Ising network of seven spins with a mode that reaches one spin

With Pauli matrices X, Y, Z, and no cut-off on the quanta, whose energy is the unit,
H = h + a†a + gV(a + a†), g = 2,
h = 0.5(X₁ + X₂ + X₃ + X₄ + X₅ + X₆ + X₇) − 0.5(Z₁Z₂ + Z₂Z₃ + Z₂Z₄ + Z₂Z₅ + Z₃Z₄ + Z₅Z₆ + Z₆Z₇),
V = Z₂.
Enclose the lowest energy E.

Bounds are rounded outwards (lower ones down, upper ones up). Gaps come from the printed numbers.

h has the lowest level −4.605. With |A|² = A†A, dropping |a + gV|² leaves h − 4V² ≥ −8.606, where
V² = 1.
The bound ignores the commutators
C = [h, V] = −iY₂,
D = [V, C] = −2X₂,
C†C = 1.

Eigenstates have ⟨[H, Va]⟩ = ⟨(C − V)a − gV²⟩ = 0. Adding cg times this and its adjoint turns the square into |a + g(1 − c)V − gcC|², and leaves h − g²[(1 + c²)V² − c(1 − c)D + c²C†C]. Its lowest level, a lower bound on E for any c, is at least −8.548 at c = 0.02, −8.529 at 0.03, −8.506 at 0.05, −8.588 at 0.1 and −8.794 at 0.15 (near the best of eleven values tried, 40 ms in all). For c = 0.05 the operator is
h − 4.01V² + 0.19D − 0.01C†C = −4.02 + 0.5(X₁ + X₃ + X₄ + X₅ + X₆ + X₇) + 0.12X₂ − 0.5(Z₁Z₂ + Z₂Z₃ + Z₂Z₄ + Z₂Z₅ + Z₃Z₄ + Z₅Z₆ + Z₆Z₇).

The adiabatic bound works with the coordinate q = (a + a†)/2 instead. The zero-point energy of an oscillator of frequency κ gives a†a ≥ (1 − κ²)q² − (1 − κ)/2, and what is left can be minimized at each q. The lowest level of h + 4qV is concave in q, so it lies above its chords, and its slope is at most 4 in size. At q = 0, ±0.4, …, ±2.4 it is at least −4.606, −6.108, −7.694, −9.288, −10.884, −12.481, −14.079. With κ = 0.05 the worst piece is −4.491 − 3.995q + 0.9975q² − 0.475, at q ≈ 2.003, so E ≥ −8.967. A finer and wider grid gives −8.966 at κ = 0.05, and a coherent state at q = 2 gives E ≤ −8.480.

Ritz gives −6.080 with 1 quantum, −6.936 with 2, −7.857 with 4, −8.420 with 8 and −8.481413 with 16. From below, E ≥ x if every 128×128 pivot Fₙ = h + n − x − (n + 1)g²VFₙ₊₁⁻¹V is positive, where a completed square shows Fₙ ≥ n/2 for large n. With that and Ritz at 37 quanta, E is in [−8.4814249, −8.4814248] (0.5 s). Relative to the shift from h's level (≈ 3.88) the gaps are 3.2% (square), 0.63% (commutator) and 12% (adiabatic).

uncertified means | h | D
lowest level at c = 0 | −4.61 | 0.86
at c = 0.05 | −4.56 | 0.38
Ritz state, with ⟨a†a⟩ ≈ 4.0 | −4.49 | 0.11

As g varies, with the lower bounds on the left:
g | square | commutator (c) | adiabatic (κ) | E | coherent state
0.5 | −4.856 | −4.841 (0.15) | −5.109 (0.55) | [−4.819, −4.818] | −4.782
1 | −5.606 | −5.558 (0.1) | −5.944 (0.25) | [−5.515, −5.514] | −5.503
1.5 | −6.856 | −6.777 (0.1) | −7.211 (0.1) | [−6.741, −6.740] | −6.738
2 | −8.606 | −8.506 (0.05) | −8.966 (0.05) | [−8.482, −8.481] | −8.480
3 | −13.606 | −13.487 (0.03) | −13.972 (0.05) | [−13.475, −13.474] | −13.474
4 | −20.606 | −20.500 (0.02) | −20.972 (0) | [−20.472, −20.471] | −20.471